Li₂⁵⁺ at a bond length of 2, lowest δg state: bounding the mean distance from a nucleus from both sides by a moment bootstrap

An electron moves around two fixed nuclei on the z axis: A, of charge 3, at z = −1, and B, of charge 3, at z = 1. Its distances are a from A and b from B. E is the lowest level with angular momentum 2 about the z axis. In atomic units, without the constant Coulomb energy between A and B,
  H = −∇²/2 + V, with V = −3/a − 3/b.
Take it as known from a trial state that E ≤ −1.58746. The trial state's other means are not bounds, however. The task is to bound the mean distance from a nucleus in the exact state, without a basis set.

Use the prolate spheroidal coordinates λ = (a + b)/2 and μ = (a − b)/2, and let p = λ² − μ², so that λ ≥ 1, −1 ≤ μ ≤ 1 and V = −6λ/p. The lowest state is unique and has no nodes beyond those that its symmetry forces, so it is χ times a function of λ and μ that is even in μ, where χ = (x + iy)². As ∇²χ = 0, ∇²(χf) = χΔf, where Δf = ∇²f + 2∇χ·∇f/χ. Then
  |∇λ|² = (λ² − 1)/p, |∇μ|² = (1 − μ²)/p, ∇λ·∇μ = 0, Δλ = 6λ/p, Δμ = −6μ/p.
The quantity to bound is the mean of O = λ. In the trial state, which comes from a large variational calculation, this mean is about 2.489 (computed).

Let ψ be the lowest state, ⟨X⟩ the mean of X with weight |ψ|², and g = ∇ ln(ψ/χ). For any function f, ⟨f(H − E)⟩ = 0, which after integrating by parts reads
  ⟨f|g|²/2 + f(V − E) − Δf/4⟩ = 0.
For any vector field Y, integrating by parts gives
  ⟨Y·g + div Y/2⟩ = 0,
where div includes the weight |χ|², so that div(h∇v) = ∇h·∇v + hΔv. Here Y and ∇f must stay bounded near the charges, have no jumps, and grow at most like a power, so that no boundary term is left. The bootstrap keeps a few of these identities, forgets that they come from a wave function, and allows any probability distribution of the configuration and of g that satisfies them. The bound is the most extreme mean of any allowed distribution. An identity that this distribution already satisfies can't improve it alone. One that it violates may not either, if other distributions tie with it. To prove a bound, add the identities with multipliers, so that f and Y become sums. Completing the square in g gives
  ⟨f(V − E) − Δf/4 + div Y/2 − |Y|²/(2f)⟩ ≤ 0, provided that f ≥ 0.
As f ≥ 0, this stays true with E raised to −1.58746. Call the function in these brackets U. Then if O + U ≥ C everywhere, ⟨O⟩ ≥ C, and if O − U ≤ C everywhere, ⟨O⟩ ≤ C. “Proved” means that this was verified rigorously for all configurations by Bernstein subdivision. Proved bounds are rounded outwards. Limits are for ε → 0⁺, and a vanishing probability can still add to a mean that is large there. The distributions are rounded, so they meet even the kept identities only to within about 3% of their terms.

Each round scans a list of 26 simple identities for single additions, taking each f with its matching Y. It also looks for groups, by adding all the identities up to some degree and, if they gain, dropping the least useful in turn. It sets aside additions that gain too little, are numerically doubtful, or would bring more than 6 new identities or 14 in all. Of the rest it keeps the one with the largest estimate of ln(old gap/new gap)/(n + 1), even if another has a better bound. Here n is the number of identities added, and the gap is to the trial state's mean of O. Any other additions shown are picked afterwards, and only if their bounds are worse and don't nearly tie. The tests on the distributions also come afterwards, and play no part in the choice.

First the lower bound. Start with (1) and (2):
  (1) f = 1: ⟨|g|²⟩/2 − 6⟨λ/p⟩ − E = 0.
  (2) Y = ∇λ: ⟨∇λ·g⟩ + 3⟨λ/p⟩ = 0.
With f = 0.3 and Y = 0.8∇λ, ⟨O⟩ ≥ 1.62 is proved.

Round 1. Some of the candidate identities:
  (3) Y = μ∇μ: ⟨μ∇μ·g⟩ + ⟨1/p⟩/2 − 7⟨μ²/p⟩/2 = 0.
  (4) f = λ: ⟨λ|g|²⟩/2 − 3⟨λ/p⟩/2 − 6⟨λ²/p⟩ − E⟨λ⟩ = 0.
  (5) Y = λ∇λ: ⟨λ∇λ·g⟩ + 7⟨λ²/p⟩/2 − ⟨1/p⟩/2 = 0.
Adding identities to those kept so far would give (computed):
  (3): ⟨O⟩ ≥ 2.08
  (4) and (5): ⟨O⟩ ≥ 1.74
Keep (3). With f = 4.3 and Y = 8∇λ − 2μ∇μ, ⟨O⟩ ≥ 2.07 is proved.
The allowed distribution with the smallest ⟨O⟩ is about this one (computed), which no wave function has:
  probability 0.7 at λ = 2.08, μ = 0.38 (1.7 from B), with g = −1.86∇λ + 0.18∇μ
  probability 0.3 at λ = 2.08, μ = 0.45 (1.6 from B), with g = −1.86∇λ + 0.21∇μ

Round 2. Some of the candidate identities, tested on this distribution with E = −1.58746:
  (4) as above.
    Here the left side is 2.88 − 0.75 − 6.23 + 3.30 ≈ −0.80.
  (5) as above.
    Here the left side is −3.09 + 3.64 − 0.12 ≈ 0.43.
  (6) f = μ²: ⟨μ²|g|²⟩/2 − ⟨1/p⟩/2 + 7⟨μ²/p⟩/2 − 6⟨λμ²/p⟩ − E⟨μ²⟩ = 0.
    Here the left side is 0.224 − 0.120 + 0.136 − 0.485 + 0.257 ≈ 0.012.
  (7) Y = μ²∇λ: ⟨μ²∇λ·g⟩ + 3⟨λμ²/p⟩ = 0.
    Here the left side is −0.241 + 0.243 ≈ 0.002.
  (8) Y = λμ∇μ: ⟨λμ∇μ·g⟩ + ⟨λ/p⟩/2 − 7⟨λμ²/p⟩/2 = 0.
    Here the left side is 0.032 + 0.250 − 0.283 ≈ −0.001.
  (9) f = λ²: ⟨λ²|g|²⟩/2 + ⟨1/p⟩/2 − 7⟨λ²/p⟩/2 − 6⟨λ³/p⟩ − E⟨λ²⟩ = 0.
    Here the left side is 6.0 + 0.1 − 3.6 − 13.0 + 6.9 ≈ −3.6.
  (10) Y = λ²∇λ: ⟨λ²∇λ·g⟩ + 4⟨λ³/p⟩ − ⟨λ/p⟩ = 0.
    Here the left side is −6.43 + 8.64 − 0.50 ≈ 1.71.
Adding identities to those kept so far would give (computed):
  (4) and (5): ⟨O⟩ ≥ 2.24
  (6) and (7): no gain (meaning under about 1% of what is left to gain)
  (8): no gain
  (9) and (10): no gain
Keep (4) and (5). Leaving one of them out would give, for example (computed):
  (4) alone: no gain
With f = 5.3 + 0.532λ and Y = (8.8 + 1.4λ)∇λ − 3μ∇μ, ⟨O⟩ ≥ 2.23 is proved.
The allowed distribution with the smallest ⟨O⟩ is about this one (computed), which no wave function has:
  probability 0.461 at λ = 2.09, μ = 0.41 (1.7 from B), with g = −1.83∇λ + 0.19∇μ
  probability 0.45 at λ = 2, μ = 0.17 (1.8 from B), with g = −1.82∇λ + 0.08∇μ
  probability 0.089 at λ = 2.64, μ = 1 (on the axis, 1.6 from B), with g = −1.86∇λ + 0.45∇μ
  probability 0.14ε at λ = 1/ε + 1, μ = 1 (far away, on the axis, on the side of B), with g = −2.63∇λ

Round 3. Some of the candidate identities, tested on this distribution with E = −1.58746:
  (9) as above.
    Here the left side tends to +∞.
  (10) as above.
    Here the left side tends to −∞.
  (11) Y = λ²μ∇μ: ⟨λ²μ∇μ·g⟩ + ⟨λ²/p⟩/2 − 7⟨λ²μ²/p⟩/2 = 0.
    Here the left side is 0.037 + 0.518 − 0.692 ≈ −0.137.
  (7) as above.
    Here the left side is −0.297 + 0.253 ≈ −0.044.
  (12) f = λ³: ⟨λ³|g|²⟩/2 + 3⟨λ/p⟩/2 − 6⟨λ³/p⟩ − 6⟨λ⁴/p⟩ − E⟨λ³⟩ = 0.
    Here the left side tends to +∞.
  (13) Y = λ³∇λ: ⟨λ³∇λ·g⟩ + 9⟨λ⁴/p⟩/2 − 3⟨λ²/p⟩/2 = 0.
    Here the left side tends to −∞.
Adding identities to those kept so far would give (computed):
  (9) and (10): ⟨O⟩ ≥ 2.425
  (11): no gain
  (7): no gain
  (12) and (13): ⟨O⟩ ≥ 2.418
Keep (9) and (10). With f = 13.794 − 1.7λ + 0.08λ² and Y = (20 − λ − 0.04λ²)∇λ − 5μ∇μ, ⟨O⟩ ≥ 2.423 is proved.
The allowed distribution with the smallest ⟨O⟩ is about this one (computed), which no wave function has:
  probability 0.56 at λ = 1.82, μ = 0.45 (1.4 from B), with g = −1.65∇λ + 0.21∇μ
  probability 0.44 at λ = 3.2, μ = 0 (in the midplane), with g = −1.79∇λ

Round 4. Some of the candidate identities, tested on this distribution with E = −1.58746:
  (12) as above.
    Here the left side is 24.3 + 0.7 − 15.0 − 38.9 + 28.2 ≈ −0.7.
  (11) as above.
    Here the left side is 0.045 + 0.518 − 0.423 ≈ 0.140.
  (6) as above.
    Here the left side is 0.115 − 0.112 + 0.128 − 0.398 + 0.180 ≈ −0.087.
  (7) as above.
    Here the left side is −0.139 + 0.199 ≈ 0.060.
  (13) as above.
    Here the left side is −27.4 + 29.2 − 1.6 ≈ 0.2.
  (8) as above.
    Here the left side is 0.025 + 0.233 − 0.232 ≈ 0.026.
Adding identities to those kept so far would give (computed):
  (11): ⟨O⟩ ≥ 2.440
  (6) and (7): ⟨O⟩ ≥ 2.442
  (12) and (13): ⟨O⟩ ≥ 2.449
  (8): ⟨O⟩ ≥ 2.440
  (7): ⟨O⟩ ≥ 2.439
Keep (12) and (13). Leaving one of them out would give, for example (computed):
  (12) alone: no gain
With f = 7.734 + 5.55λ − 2.04λ² + 0.169λ³ and Y = (12.8 + 9.6λ − 3.5λ² + 0.3λ³)∇λ − 5.5μ∇μ, ⟨O⟩ ≥ 2.447 is proved.

Now the upper bound. Start with (1) and (2).
No bound is found with these alone, so the search first adds (3), (4) and (5).
With f = 2.04 + 1.481λ and Y = (4 + 2λ)∇λ − 2.8μ∇μ, ⟨O⟩ ≤ 2.575 is proved.
The allowed distribution with the largest ⟨O⟩ is about this one (computed), which no wave function has:
  probability 0.67 at λ = 1.99, μ = 0 (in the midplane), with g = −1.6∇λ
  probability 0.33 at λ = 3.56, μ = 1 (on the axis, 2.6 from B), with g = −1.52∇λ + 0.38∇μ
  probability 0.065ε at λ = 1/ε + 1, μ = 1 (far away, on the axis, on the side of B), with g = −1.35∇λ

Round 1. Some of the candidate identities, tested on this distribution with E = −1.58746:
  (14) Y = λμ²∇λ: ⟨λμ²∇λ·g⟩ + 7⟨λ²μ²/p⟩/2 − ⟨μ²/p⟩/2 = 0.
    Here the left side is −1.87 + 1.25 − 0.01 ≈ −0.63.
  (9) as above.
    Here the left side tends to +∞.
  (10) as above.
    Here the left side tends to −∞.
  (8) as above.
    Here the left side is 0 + 0.219 − 0.352 ≈ −0.133.
  (7) as above.
    Here the left side is −0.502 + 0.302 ≈ −0.200.
Adding identities to those kept so far would give (computed):
  (14): ⟨O⟩ ≤ 2.531
  (9) and (10): ⟨O⟩ ≤ 2.546
  (8): ⟨O⟩ ≤ 2.503
  (7): ⟨O⟩ ≤ 2.514
Keep (8). With f = 0.859 + 2.527λ and Y = (2.2 + 3.9λ)∇λ + (−1.16μ − 0.9λμ)∇μ, ⟨O⟩ ≤ 2.5033 is proved.
The allowed distribution with the largest ⟨O⟩ is about this one (computed), which no wave function has:
  probability 0.5 at λ = 3.2, μ = 0.4 (2.8 from B), with g = −1.64∇λ + 0.18∇μ
  probability 0.5 at λ = 1.77, μ = 0.4 (1.4 from B), with g = −1.71∇λ + 0.21∇μ

Round 2. Some of the candidate identities, tested on this distribution with E = −1.58746:
  (14) as above.
    Here the left side is −0.559 + 0.580 − 0.017 ≈ 0.004.
  (7) as above.
    Here the left side is −0.218 + 0.219 ≈ 0.001.
  (9) as above.
    Here the left side is 8.0 + 0.1 − 3.6 − 15.3 + 10.6 ≈ −0.2.
  (10) as above.
    Here the left side is −9.6 + 10.2 − 0.5 ≈ 0.1.
  (6) as above.
    Here the left side is 0.183 − 0.109 + 0.122 − 0.438 + 0.254 ≈ 0.012.
  (15) Y = μ³∇μ: ⟨μ³∇μ·g⟩ + 3⟨μ²/p⟩/2 − 9⟨μ⁴/p⟩/2 = 0.
    Here the left side is 0.0024 + 0.0523 − 0.0251 ≈ 0.0296.
Adding identities to those kept so far would give (computed):
  (14): no gain
  (7): no gain
  (6), (9) and (10): ⟨O⟩ ≤ 2.4922
  (15): ⟨O⟩ ≤ 2.4988
Keep (6), (9) and (10). Leaving one of them out would give, for example (computed):
  (9) and (10) alone: ⟨O⟩ ≤ 2.5000
  (6) and (9) alone: ⟨O⟩ ≤ 2.5025
With f = 0.2655 + 0.654λ + 0.36λ² + 0.19μ² and Y = (0.83 + 0.84λ + 0.64λ²)∇λ + (−0.8μ − 0.35λμ)∇μ, ⟨O⟩ ≤ 2.4924 is proved.
The allowed distribution with the largest ⟨O⟩ is about this one (computed), which no wave function has:
  probability 0.443 at λ = 2.26, μ = 0 (in the midplane), with g = −1.67∇λ
  probability 0.25 at λ = 1.63, μ = 0.49 (1.1 from B), with g = −1.67∇λ + 0.29∇μ
  probability 0.22 at λ = 3.6, μ = 0 (in the midplane), with g = −1.67∇λ
  probability 0.087 at λ = 3.34, μ = 1 (on the axis, 2.3 from B), with g = −1.62∇λ + 0.3∇μ

Round 3. Some of the candidate identities, tested on this distribution with E = −1.58746:
  (7) as above.
    Here the left side is −0.210 + 0.207 ≈ −0.003.
  (16) f = λμ²: ⟨λμ²|g|²⟩/2 − ⟨λ/p⟩/2 + 2⟨λμ²/p⟩ − 6⟨λ²μ²/p⟩ − E⟨λμ²⟩ = 0.
    Here the left side is 0.476 − 0.227 + 0.138 − 0.969 + 0.617 ≈ 0.035.
  (14) as above.
    Here the left side is −0.583 + 0.565 − 0.017 ≈ −0.035.
  (17) f = μ⁴: ⟨μ⁴|g|²⟩/2 − 3⟨μ²/p⟩ + 9⟨μ⁴/p⟩ − 6⟨λμ⁴/p⟩ − E⟨μ⁴⟩ = 0.
    Here the left side is 0.128 − 0.100 + 0.131 − 0.230 + 0.161 ≈ 0.090.
  (18) Y = μ⁴∇λ: ⟨μ⁴∇λ·g⟩ + 3⟨λμ⁴/p⟩ = 0.
    Here the left side is −0.157 + 0.115 ≈ −0.042.
  (11) as above.
    Here the left side is 0.030 + 0.517 − 0.565 ≈ −0.018.
Adding identities to those kept so far would give (computed):
  (7): no gain
  (14) and (16): ⟨O⟩ ≤ 2.4914
  (17) and (18): ⟨O⟩ ≤ 2.4914
  (11): ⟨O⟩ ≤ 2.4903
Keep (11). With f = 0.028 − 0.05λ + 0.507λ² + 0.132μ² and Y = (0.264 − 0.3λ + 0.9λ²)∇λ + (−0.744μ + 0.1λμ − 0.12λ²μ)∇μ, ⟨O⟩ ≤ 2.49042 is proved.
The allowed distribution with the largest ⟨O⟩ is about this one (computed), which no wave function has:
  probability 0.586 at λ = 1.91, μ = 0.38 (1.5 from B), with g = −1.65∇λ + 0.21∇μ
  probability 0.38 at λ = 3.41, μ = 0.33 (3.1 from B), with g = −1.68∇λ + 0.1∇μ
  probability 0.027 at λ = 2.66, μ = 1 (on the axis, 1.7 from B), with g = −1.61∇λ + 0.37∇μ
  probability 0.007 at λ = 1, μ = 0.58 (between A and B, 0.42 from B), with g = −1.63∇λ + 0.837∇μ

Round 4. Some of the candidate identities, tested on this distribution with E = −1.58746:
  (14) as above.
    Here the left side is −0.536 + 0.577 − 0.018 ≈ 0.023.
  (7) as above.
    Here the left side is −0.213 + 0.221 ≈ 0.008.
Adding identities to those kept so far would give (computed):
  (14): ⟨O⟩ ≤ 2.49006
  (7): ⟨O⟩ ≤ 2.48951
Keep (7). With f = −0.13148 − 0.08λ + 0.512λ² + 0.123μ² and Y = (−0.027 − 0.36λ + 0.91λ² + 0.22μ²)∇λ + (−0.58μ + 0.36λμ − 0.25λ²μ)∇μ, ⟨O⟩ ≤ 2.48954 is proved.

Together, 2.447 ≤ ⟨O⟩ ≤ 2.48954.